Squares of differential operators for a quartic dispersion

(a) On the line, with p = −i d/dx, let H = p⁴ + 3px²p + 3p² + 4x⁴ + x². Enclose E₀, the infimum of ⟨H⟩.
(b) As in (a), with H = p⁴ + 3px²p + 4p² + 4x⁴ + x².
(c) As in (a), with H = p⁴ + 3px²p + 6p² + 4x⁴ + x².

Bounds are rounded outwards (lower ones down, upper ones up). Gaps and percentages come from the rounded numbers as printed.

(a) H is real, so take ψ real. Products are reduced by parts: ∫fψψ′ = −½∫f′ψ², ∫fψ′ψ″ = −½∫f′ψ′² and ∫fψψ″ = ∫(½f″ψ² − fψ′²).

The squares
  ‖ψ″ − (3/2)x²ψ + ψ‖² = ⟨p⁴ + 3px²p − 2p² + (9/4)x⁴ − 3x² − 2⟩
  (7/4)‖x²ψ − (2/7)ψ‖² = ⟨(7/4)x⁴ − x² + 1/7⟩
  5‖ψ′ + xψ‖² = ⟨5p² + 5x² − 5⟩
add up to ⟨H − 48/7⟩, so E₀ ≥ 48/7 > 6.857.

Mixing xψ′ into the squares does better:
  ‖ψ″ + 2x²ψ + (66/25)xψ′ + (29/25)ψ‖² = ⟨p⁴ + (1856/625)px²p − (124/25)p² + 4x⁴ − (56/5)x² + 1427/625⟩
  (19/625)‖xψ′ − (14/19)ψ‖² = ⟨(19/625)px²p + 462/11875⟩
  (199/25)‖ψ′ + (246/199)xψ‖² = ⟨(199/25)p² + (60516/4975)x² − 246/25⟩
  (179/4975)‖xψ‖² = ⟨(179/4975)x²⟩
These add up to ⟨H − 3571/475⟩, so E₀ ≥ 3571/475 > 7.517.

The state e^(−2x²/3) has ⟨p⁴⟩ = 4/3, ⟨px²p⟩ = 3/4, ⟨p²⟩ = 2/3, ⟨x⁴⟩ = 27/64 and ⟨x²⟩ = 3/8, so E₀ ≤ 4/3 + 9/4 + 2 + 27/16 + 3/8 = 367/48 < 7.646.

So 7.517 ≤ E₀ ≤ 7.646, a gap of 2.1% of the height above the least value of H's Weyl symbol (6.11). Numerically (uncertified) E₀ ≈ 7.6058. On the same scale the lower bounds 6.857 and 7.517 miss it by 12% and 1.5%, and the upper by 0.66%.

(b) The squares
  ‖ψ″ − (3/2)x²ψ + (3/2)ψ‖² = ⟨p⁴ + 3px²p − 3p² + (9/4)x⁴ − (9/2)x² − 3/4⟩
  (7/4)‖x²ψ − (3/7)ψ‖² = ⟨(7/4)x⁴ − (3/2)x² + 9/28⟩
  7‖ψ′ + xψ‖² = ⟨7p² + 7x² − 7⟩
add up to ⟨H − 52/7⟩, so E₀ ≥ 52/7 > 7.428.

Mixing xψ′ into the squares does better:
  ‖ψ″ + 2x²ψ + (13/5)xψ′ + ψ‖² = ⟨p⁴ + (69/25)px²p − (23/5)p² + 4x⁴ − (58/5)x² + 12/5⟩
  (6/25)‖xψ′ + (5/6)ψ‖² = ⟨(6/25)px²p − 1/30⟩
  (43/5)‖ψ′ + (52/43)xψ‖² = ⟨(43/5)p² + (2704/215)x² − 52/5⟩
  (1/43)‖xψ‖² = ⟨(1/43)x²⟩
These add up to ⟨H − 241/30⟩, so E₀ ≥ 241/30 > 8.033.

The state e^(−5x²/8) has ⟨p⁴⟩ = 75/64, ⟨px²p⟩ = 3/4, ⟨p²⟩ = 5/8, ⟨x⁴⟩ = 12/25 and ⟨x²⟩ = 2/5, so E₀ ≤ 75/64 + 9/4 + 5/2 + 48/25 + 2/5 = 13187/1600 < 8.242.

So 8.033 ≤ E₀ ≤ 8.242, a gap of 3.1% of the height above the least value of H's Weyl symbol (6.72). Numerically (uncertified) E₀ ≈ 8.2174. On the same scale the lower bounds 7.428 and 8.033 miss it by 12% and 2.7%, and the upper by 0.37%.

(c) The squares
  ‖ψ″ − (3/2)x²ψ + (4/3)ψ‖² = ⟨p⁴ + 3px²p − (8/3)p² + (9/4)x⁴ − 4x² − 11/9⟩
  (7/4)‖x²ψ − (4/7)ψ‖² = ⟨(7/4)x⁴ − 2x² + 4/7⟩
  (26/3)‖ψ′ + (23/26)xψ‖² = ⟨(26/3)p² + (529/78)x² − 23/3⟩
  (17/78)‖xψ‖² = ⟨(17/78)x²⟩
add up to ⟨H − 524/63⟩, so E₀ ≥ 524/63 > 8.317.

Mixing xψ′ into the squares does better:
  ‖ψ″ + 2x²ψ + (21/8)xψ′ + ψ‖² = ⟨p⁴ + (185/64)px²p − (37/8)p² + 4x⁴ − (47/4)x² + 19/8⟩
  (7/64)‖xψ′‖² = ⟨(7/64)px²p⟩
  (85/8)‖ψ′ + (93/85)xψ‖² = ⟨(85/8)p² + (8649/680)x² − 93/8⟩
  (21/680)‖xψ‖² = ⟨(21/680)x²⟩
These add up to ⟨H − 37/4⟩, so E₀ ≥ 37/4 = 9.25.

The state e^(−3x²/5) has ⟨p⁴⟩ = 27/25, ⟨px²p⟩ = 3/4, ⟨p²⟩ = 3/5, ⟨x⁴⟩ = 25/48 and ⟨x²⟩ = 5/12, so E₀ ≤ 27/25 + 9/4 + 18/5 + 25/12 + 5/12 = 943/100 = 9.43.

So 9.250 ≤ E₀ ≤ 9.430, a gap of 2.3% of the height above the least value of H's Weyl symbol (7.87). Numerically (uncertified) E₀ ≈ 9.3720. On the same scale the lower bounds 8.317 and 9.250 miss it by 13% and 1.6%, and the upper by 0.74%.